Ground-state bootstrap of two coupled Kerr oscillators with three-photon driving

Bosonic modes a and b have, with no cut-off on the number of quanta,
  H = a†²a² − a†a − 0.5(a†³ + a³) + b†²b² − b†b + 0.25(a†b† + ab) + 2a†b†ab.
Bound its lowest eigenvalue E₀ on both sides.

Bounds, including derived ones, are rounded outwards (lower ones down, upper ones up). Widths, growth factors and percentages come from the printed numbers.

H conserves a†a − b†b modulo 3. Means are taken in a ground state, averaged over all phase rotations that fix H and complex conjugation, so they are real. The equations of motion are
  [a, H] = 2a†a² + 2b†ab − 1.5a†² − a + 0.25b†
  [b, H] = 2a†ab + 2b†b² + 0.25a† − b
Stationarity, ⟨[O, H]⟩ = 0, gives
  O = ab: 4⟨a†a²b⟩ + 4⟨b†ab²⟩ − 1.5⟨b†a²⟩ + 0.25⟨a†a⟩ + 0.25⟨b†b⟩ + 0.25 = 0
  O = a³: 6⟨a†a⁴⟩ + 6⟨b†a³b⟩ − 4.5⟨a†²a²⟩ + 3⟨a³⟩ + 0.75⟨b†a²⟩ − 9⟨a†a⟩ − 3 = 0
No operator lowers the ground energy, so ⟨O†[H, O]⟩ ≥ 0:
  O = a: −2⟨a†²a²⟩ − 2⟨a†b†ab⟩ + 1.5⟨a³⟩ + ⟨a†a⟩ − 0.25⟨ab⟩ ≥ 0
  O = a†: 2⟨a†²a²⟩ + 2⟨a†b†ab⟩ − 1.5⟨a³⟩ + 3⟨a†a⟩ + 0.25⟨ab⟩ + 2⟨b†b⟩ − 1 ≥ 0
  O = b: −2⟨a†b†ab⟩ − 2⟨b†²b²⟩ − 0.25⟨ab⟩ + ⟨b†b⟩ ≥ 0
  O = b†: 2⟨a†b†ab⟩ + 2⟨b†²b²⟩ + 2⟨a†a⟩ + 0.25⟨ab⟩ + 3⟨b†b⟩ − 1 ≥ 0
  O = a†a: 4.5⟨a³⟩ − 0.25⟨ab⟩ ≥ 0
  O = a†b: −1.5⟨b†a³b⟩ − 0.25⟨a†a²b⟩ + 0.25⟨b†ab²⟩ − 0.5⟨ab⟩ ≥ 0

For a short certificate, H equals −2.6 + Σ v†Gv, where the positive pivots of G's Gaussian elimination show that it is a sum of squares:
  v = (ab, b†b, a†a, 1), G = [1.1, 0, 0, 0.25; 0, 1, 0.45, −1; 0, 0.45, 0.43, −0.935; 0.25, −1, −0.935, 2.16], pivots ≈ 1.1, 1.0, 0.23, 0.069
    v†Gv = 0.43a†²a² + 2a†b†ab + b†²b² − 1.44a†a + 0.25(a†b† + ab) − b†b + 2.16
  v = (a², a†), G = [0.57, −0.5; −0.5, 0.44], pivots ≈ 0.57, 0.0014
    v†Gv = 0.57a†²a² − 0.5(a†³ + a³) + 0.44a†a + 0.44
So E₀ ≥ −2.6. With squares only, the optimum has ⟨(a†a − 2)(a†a − 3)⟩ = −0.13, which no whole number of quanta allows. Imposing the sign of such products, near the mean numbers that diagonalization gives for the Kerr modes and their total, closes 2.5% of its distance from the best upper bound found below.

By themselves, squares O†O with O above degree 2 add nothing, since their leading terms can't cancel. They count in the rows that impose both ⟨O†O⟩ ≥ 0 and ⟨O†[H, O]⟩ ≥ 0, which do not use the products. The table has the least and greatest ⟨H⟩ that the constraints allow, for all O up to a degree, from exactly checked semidefinite duals. The width between them is relative to 0.619, the best upper bound's gain over the best coherent state, whose energy is about −1.145.

constraints | free moments | lower | upper | width | seconds
squares only | 13 | −2.496 | none | — | 0.04
squares and such products | 13 | −2.478 | none | — | 0.06
both, degree 2 | 19 | −2.493 | −0.449 | 3.3 | 0.05
both, degree 3 | 44 | −1.855 | −1.040 | 1.3 | 0.3
both, degree 4 | 81 | −1.764474671 | −1.764474663 | 1.3×10⁻⁸ | 3

A trial state with 30 oscillator states a mode gives E₀ ≤ −1.764474670. With constraints left out at degree 3, each bound's distance from the opposite end of the best interval, [−1.764474671, −1.764474670], grows by the factor in brackets:

restriction | lower | upper
O above degree 2 only annihilates | −2.332 (×6.3) | −0.781 (×1.4)
O above degree 2 has at most one creation operator | −2.323 (×6.2) | −0.863 (×1.2)
no O above degree 2 mixes modes | −1.983 (×2.4) | −0.600 (×1.6)
⟨O†[H, O]⟩ ≥ 0 only to degree 2, stationarity kept | −1.867 (×1.1) | −0.871 (×1.2)
⟨O†O⟩ only to degree 2 | −2.424 (×7.3) | −0.835 (×1.3)

With ⟨H⟩ at most the trial state's energy, the constraints bound other means, beside uncertified values.

mean of | certified at degree 3 | an optimum with squares only
a†a | [1.24, 1.56] | 2.15
b†b | [0.007, 0.074] | 0.0037
a†²a² | [1.08, 1.57] | 2.49
a†b† + ab | [−0.33, −0.21] | −0.22
a†b†ab | [0.014, 0.050] | 0.012

The best coherent state, rounded to a = −0.6 + i and b = 0.1 + 0.1i, gives E₀ ≤ −1.139. On the Fock states |1, 0⟩, |2, 1⟩, |4, 0⟩, |5, 1⟩, |7, 0⟩,
  H = [−1, 0.25√2, −√6, 0, 0; 0.25√2, 3, 0, −√15, 0; −√6, 0, 8, 0.25√5, −0.5√210; 0, −√15, 0.25√5, 24, 0; 0, 0, −0.5√210, 0, 35],
and the vector (1, −0.09, 0.3, −0.02, 0.06) gives E₀ ≤ −1.7556. The ratio ⟨a†²a²⟩/⟨a†a⟩² is in [0.44, 1.03], which doesn't decide between bunching and antibunching.